A sum of squares for a Heisenberg magnet on an octahedron

Site i has spin sᵢ and spin vector Sᵢ (ħ = 1). Enclose the lowest eigenvalue E₀ of
  (a) H = 3S₁·S₂ + 3S₁·S₃ + 2S₁·S₄ + 3S₁·S₅ + 3S₂·S₃ + 2S₂·S₄ + 3S₂·S₆ + 3S₃·S₅ + 3S₃·S₆ + 2S₄·S₅ + 2S₄·S₆ + 3S₅·S₆, with all spins 1/2
  (b) H = S₁·S₂ + 3S₁·S₃ + 4S₁·S₄ + 3S₁·S₅ + 4S₂·S₃ + 3S₂·S₄ + 3S₂·S₆ + 3S₃·S₅ + S₃·S₆ + S₄·S₅ + 3S₄·S₆ + S₅·S₆, with all spins 1/2

Bounds are rounded outwards (lower ones down, upper ones up). Percentages come from the rounded numbers as printed.

(a) The aim is to write the energy as a constant plus squares A†A, whose means cannot be negative. Write [i j] for 4Sᵢ·Sⱼ. For spins ½, [i j]² = 3 − 2[i j] and [i j][j k] + [j k][i j] = 2[i k]. H is unchanged by the site permutations (1 2 6 5) and (1 6). Average the ground state over the group that these generate, and write ≃ between operators that then have equal means. Let K = 4H ≃ 12[1 2] + 12[1 3] + 8[1 4], and take
  A₁ = 16 + 3[1 2] + 4[1 3] + 3[1 4] + 5[1 5] + [3 5]
    A₁² = 436 + 78[1 2] + 106[1 3] + 78[1 4] + 118[1 5] + 70[3 5] + 24[2 3] + 18[2 4] + 30[2 5] + 6[1 2][3 5] + 24[3 4] + 30[4 5] + 6[1 4][3 5] ≃ 436 + 196[1 2] + 200[1 3] + 126[1 4] + 30[1 6] + 6[1 2][3 5] + 24[3 4] + 6[1 3][2 4]
  A₂ = [2 3] − [4 6] − [5 6]
    A₂² = 9 − 2[2 3] − 2[2 3][4 6] − 2[2 3][5 6] − 2[4 6] + 2[4 5] − 2[5 6] ≃ 9 − 2[1 3] − 2[1 3][2 4] − 2[1 2][3 5] − 2[1 2]
Let W = A₁² + 3A₂², and compare it with the energy term by term:
operator | coefficient in W | in 16K
[1 2] | 196 + 3·(−2) = 190 | 192
[1 3] | 200 + 3·(−2) = 194 | 192
[1 4] | 126 | 128
[1 6] | 30 | 0
[1 2][3 5] | 6 + 3·(−2) = 0 | 0
[3 4] | 24 | 0
[1 3][2 4] | 6 + 3·(−2) = 0 | 0
1 | 436 + 3·9 = 463 | 0
So 16K ≃ W − 463 + 2[1 2] − 2[1 3] + 2[1 4] − 30[1 6] − 24[3 4]. As ⟨W⟩ ≥ 0 and each bracket is −3 or 1, 4E₀ ≥ (−463 − 6 − 2 − 6 − 30 − 24)/16 = −531/16 = −33.1875.

For an upper bound, take a − b, where a = (1,2)(3,5)(4,6), b = (1,3)(2,4)(5,6) are products of singlets (↑↓ − ↓↑)/√2. Between two of them, Sᵢ·Sⱼ is −3/4 or 3/4 times the overlap if their bonds link i to j in an odd or even number of steps, and otherwise 0. So
  ⟨a|H|a⟩ = (3/4)(−3 − 3 − 2) = −6
  ⟨a|b⟩ = 1/4, ⟨a|H|b⟩ = (3/16)(−3 − 3 + 2 + 3 + 3 − 2 + 3 − 3 + 3 + 2 − 2 − 3) = 0
  ⟨b|H|b⟩ = (3/4)(−3 − 2 − 3) = −6
and ⟨H⟩ = [−6 − 6]/[1 − 2·(1/4) + 1] = −8.

Hence −8.2969 ≤ E₀ ≤ −8, a gap of 3.7% of the trial energy's depth below the spectrum's mean (at 0). Numerically (uncertified) E₀ ≈ −8.0000, so the lower bound has all of the slack.

(b) H is unchanged by the site permutation (1 2)(3 4)(5 6). Average the ground state over the group that this generates, and write ≃ between operators that then have equal means. Let K = 4H ≃ [1 2] + 6[1 3] + 8[1 4] + 6[1 5] + 6[3 5] + 2[3 6] + [5 6], and take
  A₁ = 10 + 2[1 3] + 3[2 3] + 2[2 5] + 3[3 5]
    A₁² = 178 + 32[1 3] + 54[2 3] + 50[2 5] + 54[3 5] + 12[1 2] + 8[1 3][2 5] + 12[1 5] ≃ 178 + 32[1 3] + 54[1 4] + 50[1 6] + 54[3 5] + 12[1 2] + 8[1 3][2 5] + 12[1 5]
  A₂ = 8 + [1 2] + 2[1 3] + 2[1 4] + 2[1 5] − [2 5]
    A₂² = 106 + 10[1 2] + 24[1 3] + 24[1 4] + 22[1 5] − 14[2 5] + 4[2 3] + 4[2 4] + 8[3 4] + 8[3 5] − 4[1 3][2 5] + 8[4 5] − 4[1 4][2 5] ≃ 106 + 10[1 2] + 28[1 3] + 28[1 4] + 22[1 5] − 14[1 6] + 8[3 4] + 8[3 5] − 4[1 3][2 5] + 8[3 6] − 4[1 6][2 3]
  A₃ = 6 + 5[1 3] + 4[2 3] + 10[3 4] + 5[3 5] + 9[3 6]
    A₃² = 777 + 10[1 3] + 16[2 3] − 80[3 4] + 10[3 5] − 54[3 6] + 40[1 2] + 100[1 4] + 50[1 5] + 90[1 6] + 80[2 4] + 40[2 5] + 72[2 6] + 100[4 5] + 180[4 6] + 90[5 6] ≃ 777 + 90[1 3] + 116[1 4] − 80[3 4] + 190[3 5] + 46[3 6] + 40[1 2] + 122[1 5] + 130[1 6] + 90[5 6]
  A₄ = 7[1 2] + 2[1 4] + 3[2 4] + 10[2 5]
    A₄² = 486 − 86[1 2] + 10[2 4] + 34[1 4] + 140[1 5] + 40[1 4][2 5] + 60[4 5] − 200[2 5] ≃ 486 − 86[1 2] + 10[1 3] + 34[1 4] + 140[1 5] + 40[1 6][2 3] + 60[3 6] − 200[1 6]
Let W = 5A₁² + 10A₂² + A₃² + A₄²:
operator | in W | in 90K
[1 2] | 5·12 + 10·10 + 40 − 86 = 114 | 90
[1 3] | 5·32 + 10·28 + 90 + 10 = 540 | 540
[1 4] | 5·54 + 10·28 + 116 + 34 = 700 | 720
[1 5] | 5·12 + 10·22 + 122 + 140 = 542 | 540
[3 5] | 5·54 + 10·8 + 190 = 540 | 540
[3 6] | 10·8 + 46 + 60 = 186 | 180
[5 6] | 90 | 90
[1 6] | 5·50 + 10·(−14) + 130 − 200 = 40 | 0
[1 3][2 5] | 5·8 + 10·(−4) = 0 | 0
[3 4] | 10·8 − 80 = 0 | 0
[1 6][2 3] | 10·(−4) + 40 = 0 | 0
1 | 5·178 + 10·106 + 777 + 486 = 3213 | 0
So 90K ≃ W − 3213 − 24[1 2] + 20[1 4] − 2[1 5] − 6[3 6] − 40[1 6]. Thus 4E₀ ≥ (−3213 − 24 − 60 − 2 − 6 − 40)/90 = −223/6 ≥ −37.1667.

For an upper bound, take 5a − 3b − 2c, where a = (1,4)(2,3)(5,6), b = (1,2)(3,6)(4,5), c = (1,5)(2,6)(3,4). So
  ⟨a|H|a⟩ = (3/4)(−4 − 4 − 1) = −27/4
  ⟨a|b⟩ = 1/4, ⟨a|H|b⟩ = (3/16)(−1 + 3 − 4 + 3 − 4 + 3 + 3 + 3 − 1 − 1 + 3 − 1) = 9/8
  ⟨a|c⟩ = −1/4, ⟨a|H|c⟩ = (−3/16)(−1 + 3 − 4 − 3 − 4 + 3 − 3 − 3 + 1 + 1 − 3 − 1) = 21/8
  ⟨b|H|b⟩ = (3/4)(−1 − 1 − 1) = −9/4
  ⟨b|c⟩ = −1/4, ⟨b|H|c⟩ = (−3/16)(−1 − 3 + 4 − 3 + 4 − 3 − 3 + 3 − 1 − 1 + 3 − 1) = 3/8
  ⟨c|H|c⟩ = (3/4)(−3 − 3) = −9/2
and ⟨H⟩ = [25·(−27/4) − 30·(9/8) − 20·(21/8) + 9·(−9/4) + 12·(3/8) + 4·(−9/2)]/[25 − 30·(1/4) − 20·(−1/4) + 9 + 12·(−1/4) + 4] = −231/26 ≤ −8.8846.

Hence −9.2917 ≤ E₀ ≤ −8.8846, a gap of 4.6% of the trial energy's depth below the spectrum's mean (at 0). Numerically E₀ ≈ −8.9239, so the lower bound has 90% of the slack.